A Delsarte–Yudin test of the harmonic frame {0, 1, 3} modulo 6 as a ground state of −ln r on ℂP²

N = 6 pure states of a system with 3 levels act as classical particles. Unit vectors x and y have the distance r = √(1 − |⟨x,y⟩|²). The energy E sums −ln r over all 15 pairs, and E₀ is its minimum. The candidate is the states with amplitudes ω^(ja)/√3, where ω = exp(2πi/6), a runs over 0, 1, 3, and j = 0, …, 5.

Bounds are rounded outwards (lower ones down, upper ones up). Unlike other decimals, differences from a bound (also as percentages) use its printed value.

Among the a, the differences 1, 2, …, 3 modulo 6 occur 1, 1, 2 times. So |Σ ω^(ja)|² = 1, 3, 1 for j = 1, …, 3, and dividing by 9 gives the squared overlaps.

With t = |⟨x,y⟩|², a pair has f(t) = −½ ln(1 − t). The zonal polynomials of ℂP² are P₁ = (3t − 1)/2, P₂ = (10t² − 8t + 1)/3, P₃ = (35t³ − 45t² + 15t − 1)/4, … Decimals are calculated from unrounded values, and then rounded.
t | partners n | f | P₁ | P₂ | P₃
1/9 | 3 | 0.058892 | −1/3 | 19/243 | 29/729
1/3 | 2 | 0.20273 | 0 | −5/27 | 2/27
So E/N = ½ Σ n f = 0.29107. The candidate's structure factors S_k = 1 + Σ n P_k are S₁ = 0, S₂ = 70/81, S₃ = 308/243, so it's a 1-design. Any configuration's S_k are sums of squares, and for h = Σ c_k P_k,
2E/N = 6c₀ − h(1) + Σ n (f − h) + Σ_(k≥1) c_k S_k.
A bound needs h ≤ f and c₁, c₂, … ≥ 0.

Interpolating f at its own 1/9, 1/9, 1/3, 1/3 gives Newton coefficients 0.058892, 0.5625, 0.38153, 0.3631, and h = 0.23558 + 0.58053 P₁ + 0.19399 P₂ + 0.041497 P₃. It proves E₀/N ≥ 0.1809, and misses the candidate by (c₂S₂ + c₃S₃)/2 ≈ 0.110.

With S₁ = 0 the 5 partners have the mean t = 1/5, so Jensen's inequality suggests a tangent there. At t = 1/5, f = 0.11157 and f′ = 0.625, so the tangent is h = 0.19491 + 0.41667 P₁. The slack f − h = (t − 1/5)² f⁽²⁾(ξ)/2 is nonnegative, like every derivative of f. Hence E₀/N ≥ (6c₀ − h(1))/2 ≈ (6 × 0.19491 − 0.6116)/2, and
0.2789 ≤ E₀/N ≤ 0.2911.

These bounds differ by 0.0122, which is 3.7% of the 0.334 saved over random positions. Of the slack, 35.5% comes from t = 1/9 and 64.5% from t = 1/3. The candidate is not a ground state: numerical descent reaches a verified E/N ≤ 0.2790, which is below the candidate's E/N by 0.0121, or 99% of the gap. So 0.2789 ≤ E₀/N ≤ 0.2790.